Rydberg blockade on a 13-site fragment of the body-centred cubic lattice, at detuning Δ = 1.5

Among 13 atoms, the blockaded pairs are 1–3, 1–4, 2–5, 2–6, 3–7, 4–7, 5–8, 6–8, 7–10, 7–11, 8–9, 8–10, 9–12, 10–12, 10–13, 11–13. No such pair may be doubly excited. In units of half the Rabi frequency, H = −Σ σˣᵢ − Δk on the allowed configurations, where k counts excited atoms and Δ = 1.5. Bound the lowest energy E₀.

Bounds, including those on Hψ/ψ, ⟨k⟩ and the cliques' levels, are rounded outwards (lower ones down, upper ones up). Widths come from the printed bounds.

Keeping the blockade only inside the cliques {1,4}, {2,6}, {3,7}, {5}, {8,10}, {9,12}, {11,13} enlarges the space, which can only lower the energy. Each clique is then a superatom whose drive grows as √size, with lowest level −(1.5 + √(2.25 + 4×2))/2 > −2.351 and −(1.5 + √(2.25 + 4×1))/2 = −2, so E₀ ≥ −6×2.351 − 2 = −16.106.

Off-diagonal elements are ≤ 0, so E₀ ≥ min Hψ/ψ for any ψ > 0 (Barta). The N(k) configurations with k excitations leave at most F(k) atoms free to be excited. Take ψ = 1.24ᵏ. Then Hψ/ψ (last column) is lowest for an excited set that leaves the most free:
k | N | such a set | its free atoms | F | −k/1.24 − 1.5k − 1.24F ≥
0 | 1 | {} | {1…13} | 13 | −16.12
1 | 13 | {1} | {2,5…13} | 10 | −14.71
2 | 62 | {3,4} | {2,5,6,8…13} | 9 | −15.78
3 | 138 | {3,4,11} | {2,5,6,8,9,10,12} | 7 | −15.6
4 | 151 | {3,4,5,6} | {9…13} | 5 | −15.43
5 | 78 | {3,4,5,6,9} | {10,11,13} | 3 | −15.26
6 | 17 | {3,4,5,6,9,10} | {11} | 1 | −15.08
7 | 1 | {3,4,5,6,9,10,11} | {} | 0 | −16.15
So this ψ gives E₀ ≥ −16.15. From above, ψ = 1.7ᵏ weights the rows by N×2.89ᵏ ≈ 1, 37.6, 518, 3331, 10,533, 15,725, 9905, 1684. The unrounded weights give ⟨k⟩ ≥ 4.865, so E₀ ≤ −(1.5 + 2/1.7)⟨k⟩ ≤ −13.02.

Now let ψ be any function of k. Barta gives E₀ ≥ −15.35 if every ratio r(k) = ψ(k+1)/ψ(k) has F(k)r(k) ≤ 15.35 − 1.5k − k/r(k−1). Rounding each down:
  r(0) = 15.35/13 → 1.18
  r(1) = (15.35 − 1.5 − 1/1.18)/10 → 1.3
  r(2) = (15.35 − 3 − 2/1.3)/9 → 1.201
  r(3) = (15.35 − 4.5 − 3/1.201)/7 → 1.193
  r(4) = (15.35 − 6 − 4/1.193)/5 → 1.199
  r(5) = (15.35 − 7.5 − 5/1.199)/3 → 1.226
  r(6) = (15.35 − 9 − 6/1.226)/1 → 1.456
and finally 15.35 − 10.5 − 7/1.456 ≈ 0.042 ≥ 0. This is a tridiagonal eigenproblem with squared off-diagonals (k+1)F(k) = 13, 20, 27, 28, 25, 18, 7. Rayleigh's upper bound replaces F(k) by its mean (k+1)N(k+1)/N(k), giving 13, 2²×62/13 ≈ 19.1, 3²×138/62 ≈ 20.0, 4²×151/138 ≈ 17.5, 5²×78/151 ≈ 12.9, 6²×17/78 ≈ 7.85, 7²×1/17 ≈ 2.88.

Or each excited atom brings its own factor:
atoms | neighbours | factor | true occupation ≈
1, 2 | 1: {3,4} | 0.93 | 0.01
3, 4, 5, 6 | 3: {1,7} | 1.41 | 0.78
9, 11 | 9: {8,12} | 1.41 | 0.78
12, 13 | 12: {9,10} | 0.93 | 0.01
7, 8 | 7: {3,4,10,11} | 0.93 | 0.0004
10 | 10: {7,8,12,13} | 1.41 | 0.76
Of the 461 configurations, none is worse than the first of these three:
  {3,4,5,6,9,10,11} excited, none free: −10.5 − 7/1.41 ≥ −15.465
  {1,2,7,8,12,13} excited, none free: −9 − 6/0.93 ≥ −15.452
  none excited, all free: −6×0.93 − 7×1.41 ≥ −15.450
So E₀ ≥ −15.465, against −16.15 with one factor.

Barta's and Rayleigh's bounds, each optimized separately, with parameters counted after symmetry and widths relative to the 3.5763 that driving provably gains below −10.5:
  ψ(k), from the two tridiagonal eigenvalues (7 parameters): [−15.3456, −13.1139], 62%
  a factor per excited atom (6 parameters): [−15.4579, −14.0708], 39%
  × a function of k (12 parameters): [−14.9174, −14.0718], 24%
  × a factor per free atom (18 parameters, 0.1 s): [−14.1220, −14.0761], 1.3%
  × second-neighbour pair factors (23 parameters): [−14.1148, −14.0761], 1.1%
  eigenvector (all 461 configurations): [−14.0764, −14.0763]

Elsewhere ψ(k) gives [−2.85, −2.75] at Δ = −4, [−9.15, −7.63] at Δ = 0, [−17.92, −15.81] at Δ = 2 and [−140.36, −140.14] at Δ = 20. For large Δ the ends approach −7Δ − 7/Δ and −7Δ − 2.88/Δ.